TM gap above band 1 of a hexagonal photonic crystal of round rods, with plane group p3

Light in the plane of an infinite crystal obeys −∇²E = (2πν)² εE, for the field perpendicular to the plane, where ν is 1 over the vacuum wavelength. The cell is spanned by two unit vectors 120° apart. With centres in fractional coordinates, ε = 16 in a disc of radius 0.08 centred at (0, 0); ε = 16 in discs of radius 0.17 centred at (1/2, 0.05), (0.55, 1/2) and (0.95, 0.45); and ε = 1 elsewhere. Bound max ν₁(k) and min ν₂(k) over the Brillouin zone.

Bounds, including that on |k|, are rounded outwards (lower ones down, upper ones up). So are the percentages that bound gap/midgap, which come from the printed bounds on ν.

Wave vectors are listed in the reciprocal basis, so exp(2πi G·r) is periodic for integers G = (h, j), and |G|² = (4/3)[h² + hj + j²]. The discs fill f = π×0.08²/(√3/2) ≈ 0.02322 and 3×π×0.17²/(√3/2) ≈ 0.3145 of the cell. So ε has mean 6.066 and Fourier coefficients 15 × Σ f F S, where F = 2J₁(x)/x at x = 2π|G| × radius, and S is the mean of exp(−2πi G·r) over the centres. These are the first few, with each entry calculated from unrounded values:

G | G² | x | F | S | coefficient
(1, 0) | 4/3 | 0.58, 1.23 | 0.958, 0.822 | 1, −0.333 + 0.206i | −0.958 + 0.798i
(1, 1) | 4 | 1.01, 2.14 | 0.879, 0.528 | 1, −0.270 − 0.196i | −0.366 − 0.488i
(2, 0) | 16/3 | 1.16, 2.47 | 0.841, 0.410 | 1, 0.873 | 1.979
(1, 2) | 28/3 | 1.54, 3.26 | 0.733, 0.144 | 1, −0.391 + 0.569i | −0.011 + 0.388i
(2, 1) | 28/3 | 1.54, 3.26 | 0.733, 0.144 | 1, −0.149 − 0.177i | 0.154 − 0.120i
(3, 0) | 12 | 1.74, 3.70 | 0.666, 0.029 | 1, −0.333 + 0.539i | 0.186 + 0.074i
(2, 2) | 16 | 2.01, 4.27 | 0.573, −0.076 | 1, 0.642 − 0.075i | −0.032 + 0.027i

Write [g] for a function's matrix in the kept plane waves. Ritz's method, with [ε], gives upper bounds. By Cauchy–Schwarz, multiplication by a positive g is at least the operator that is [1/g]⁻¹ on those waves and 0 on the rest. Apply that to g = c − ε, with a constant c > 16. The omitted waves then decouple and see ε = c. So replacing [ε] by c − [1/g]⁻¹ gives lower bounds, so long as each omitted wave has |k + G|² ≥ cν².

For example, at k = (1/2, 0) keep the two waves with |k + G|² = 1/3, the next having 1. The better standing wave puts 0.3377 + 0.0831 of its square in the discs, so ν₁² ≤ (1/3)/(0.4208×16 + 0.5792×1), or ν₁ ≤ 0.214. For ν = 0.182, c ≈ 30.19, and the replacement's larger eigenvalue is c − 1/(0.4208×0.070472 + 0.5792×0.034258) ≈ 9.987, at most |k|²/ν² ≈ 10.06. So ν₁ ≥ 0.182 there.

Symmetry and time reversal leave 1/6 of the zone, a triangle with corners Γ = (0, 0), K′ = (2/3, −1/3) and K = (1/3, 1/3). There |k| ≤ 0.667, so c = (least omitted |G| − 0.667)²/0.38², rounded down, serves up to ν = 0.38. Where a coarse search puts the edges:

waves | next G² | c | ν₁ at K′ | ν₂ at M = (1/2, 0) | time
13 | 16/3 | 18.6 | [0.184, 0.226] | [0.182, 0.251] | 7 ms
43 | 52/3 | 84.6 | [0.2205, 0.2234] | [0.2420, 0.2452] | 12 ms
121 | 48 | 271 | [0.22274, 0.22316] | [0.24440, 0.24489] | 60 ms
349 | 388/3 | 793 | [0.223036, 0.223121] | [0.244750, 0.244848] | 0.9 s

With 349 waves, the symmetry points and corners have:

k | vacuum ν² | ν₁ | ν₂
Γ | 0, 4/3 (×6) | [0.000, 0.001] | [0.349, 0.350]
M = (1/2, 0) | 1/3 (×2) | [0.204, 0.205] | [0.244, 0.245]
K′ | 4/9 (×3) | [0.223, 0.224] | [0.261, 0.262]

The quadratic form is convex in k. So on a triangle, the top Ritz value in the centre's lowest state is greatest at a corner, and bounds ν₁ from above. Five triangles give ν₁ ≤ 0.2486:

corners | its ν there
Γ, (1/3, −1/6), (1/6, 1/6) | 0.0092, 0.1339, 0.1339
(1/6, 1/6), (1/3, −1/6), (1/3, 1/12) | 0.1327, 0.1328, 0.1736
(1/6, 1/6), (1/3, 1/12), (1/4, 1/4) | 0.1342, 0.1722, 0.1935
(1/4, 1/4), (1/3, 1/12), K | 0.1926, 0.1764, 0.2420
(1/3, −1/6), K′, K | 0.1434, 0.2477, 0.2486

For ν₂, take the lower-bound form, replace it by its tangent in k at the centre, and add a large penalty, of rank one, on its own lowest state there. The least eigenvalue is then at most ν₂², and concave in k, so it's least at a corner. Five triangles give ν₂ ≥ 0.2246:

corners | its ν there
Γ, (1/3, −1/6), (1/6, 1/6) | 0.3450, 0.3001, 0.3001
(1/6, 1/6), (1/3, −1/6), (1/3, 1/12) | 0.3029, 0.2996, 0.2727
(1/6, 1/6), (1/3, 1/12), K | 0.3017, 0.2730, 0.2391
(1/3, −1/6), (1/2, 0), K | 0.2885, 0.2322, 0.2268
(1/3, −1/6), K′, (1/2, 0) | 0.2968, 0.2416, 0.2246

Now bisect the worst cell repeatedly, each half keeping its parent's bound if that is better.

triangles | max ν₁ ≤ | min ν₂ ≥ | gap/midgap ≥ | time
1 + 1 | 0.2575 | 0.2051 | not proved | 0.4 s
5 + 5 | 0.2486 | 0.2246 | not proved | 2.2 s
20 + 20 | 0.2254 | 0.2402 | 6.3% | 9.5 s
80 + 80 | 0.2232 | 0.2447 | 9.1% | 37 s

So 0.2232 < ν < 0.2447 has no TM mode. Conversely ν₁ ≥ 0.223036 at K′ and ν₂ ≤ 0.244848 at M = (1/2, 0), which encloses both edges and limits the ratio to 9.4%. Before rounding, the cutoff's uncertainty in those two levels makes up nearly all of the enclosures' combined width. Those two Ritz states hold 95% and 90% of their electric energy where ε = 16.

TE modes fill this gap: band 1 runs from 0 at Γ to above 0.379 at K′.

With 151 waves and other sizes:

radius | max ν₁ | min ν₂
0.065, 0.155 | [0.238, 0.239] | [0.262, 0.264]
0.075, 0.165 | [0.227, 0.229] | [0.250, 0.251]
0.085, 0.175 | [0.217, 0.219] | [0.238, 0.240]
0.095, 0.185 | [0.209, 0.210] | [0.227, 0.229]

Raising ε anywhere lowers every frequency, so 0.229 < ν < 0.238 stays free of TM modes even if each radius errs independently by up to 0.005.